Model of an ion on sidebands of two modes: fifth level of a sector

A doublet (σz = ±1, σ₊ = σ₋† = |↑⟩⟨↓|) couples to untruncated oscillators a and b. In units of a's quantum,
H = a†a + b†b + 0.25σz + 0.2(a²σ₊ + a†²σ₋) + 0.2(b†σ₊ + bσ₋).
Enclose the fifth-lowest eigenvalue E among the states that H connects to |0,0,↓⟩ (no quanta in a, none in b).

Bounds are rounded outwards (lower ones down, upper ones up). Gaps and percentage errors come from the printed numbers.

a²σ₊ annihilates |0,0,↓⟩, and b†σ₊ and a†²σ₋ alternately generate |0,0,↓⟩, |0,1,↑⟩, |2,1,↓⟩, |2,2,↑⟩, |4,2,↓⟩, …. In this chain d(n) = ⟨n|H|n⟩ and β(n) = ⟨n−1|H|n⟩², counting sites from 0.
|2j,j,↓⟩: d(2j) = 2j + j − 0.25 = 3j − 0.25, β(2j) = 0.04(2j)(2j−1).
|2j,j+1,↑⟩: d(2j+1) = 2j + (j+1) + 0.25 = 3j + 1.25, β(2j+1) = 0.04(j+1).
Thus d = −0.25, 1.25, 2.75, 4.25, 5.75, 7.25, 8.75, 10.25, … and β = 0, 0.04, 0.08, 0.08, 0.48, 0.12, 1.2, 0.16, ….

For any weight q > 0, a link can lower the energy by at most qψ(n)² + (β/q)ψ(n−1)², by a completed square. So H ≥ diag R, with R(n) = d(n) − q(n) − β(n+1)/q(n+1) and q(0) = 0. For the tail, q(2j) = 0.4(2j) and q(2j+1) = 0.25(j+1) give
R(2j) = 3j − 0.25 − 0.4(2j) − 0.16 = 2.2j − 0.41,
R(2j+1) = 3j + 1.25 − 0.25(j+1) − 0.1(2j+1) = 2.55j + 0.9.
Beyond site 7, R(n) ≥ R(8) = 8.39 ≥ x = 5.91, so there the pivots of H − x, eliminated inwards by p(n) = d(n) − x − β(n+1)/p(n+1), are at least q(n). From q(8) = 3.2, rounding down:
p(7): 4.34 − 2.24/3.2 → 3.64
p(6): 2.84 − 0.16/3.64 → 2.796
p(5): 1.34 − 1.2/2.796 → 0.91
p(4): −0.16 − 0.12/0.91 → −0.292
p(3): −1.66 + 0.48/0.292 → −0.017
p(2): −3.16 + 0.08/0.017 → 1.545
p(1): −4.66 − 0.08/1.545 → −4.712
p(0): −6.16 + 0.04/4.712 → −6.152
With four negative pivots, Sylvester's law of inertia allows at most four levels below x, so E ≥ 5.91.

Cutting the chain after site 7 can only raise each level (Ritz). At x = 5.913, rounding up:
p(7): 4.337 → 4.337
p(6): 2.837 − 0.16/4.337 → 2.801
p(5): 1.337 − 1.2/2.801 → 0.909
p(4): −0.163 − 0.12/0.909 → −0.295
p(3): −1.663 + 0.48/0.295 → −0.035
p(2): −3.163 + 0.08/0.035 → −0.877
p(1): −4.663 + 0.08/0.877 → −4.571
p(0): −6.163 + 0.04/4.571 → −6.154
Five are negative, so E < 5.913.

Likewise, with more digits and enough sites to converge, for levels 1 to 6:
level | uncoupled | lower | upper
1 | −0.25 | −0.2767 | −0.2766
2 | 1.25 | 1.2237 | 1.2238
3 | 2.75 | 2.7445 | 2.7446
4 | 4.25 | 4.0284 | 4.0285
5 | 5.75 | 5.9114 | 5.9115
6 | 7.25 | 6.7714 | 6.7715
Levels 5 and 6 stay at least 0.859 apart.

Levels 4 to 6 have the mean spacing D ≈ 1.37. Each row is a separate certificate, whose pivots keep more digits than the worked ones.
last site kept | lower (pivots) | upper (chain cut there) | gap/D | time
4 | 5.88 | 6.03 | 0.11 | 4 ms
5 | 5.903 | 5.946 | 0.031 | 3 ms
6 | 5.9093 | 5.9122 | 0.0021 | 5 ms
7 | 5.91141 | 5.91154 | 9.5e-5 | 4 ms
8 | 5.9114731 | 5.9114751 | 1.5e-6 | 5 ms
9 | 5.911474681 | 5.911474725 | 3.2e-8 | 5 ms

The uncertified eigenvector's largest weights are 74% on |4,2,↓⟩, 13% on |2,2,↑⟩ and 11% on |4,3,↑⟩, with ⟨a†a⟩ ≈ 3.77, ⟨b†b⟩ ≈ 2.12 and ⟨σz⟩ ≈ −0.519. Second-order perturbation theory about site 4 gives 5.75 + 0.48/1.5 − 0.12/1.5 ≈ 5.990, which is too high by 5.7% of D.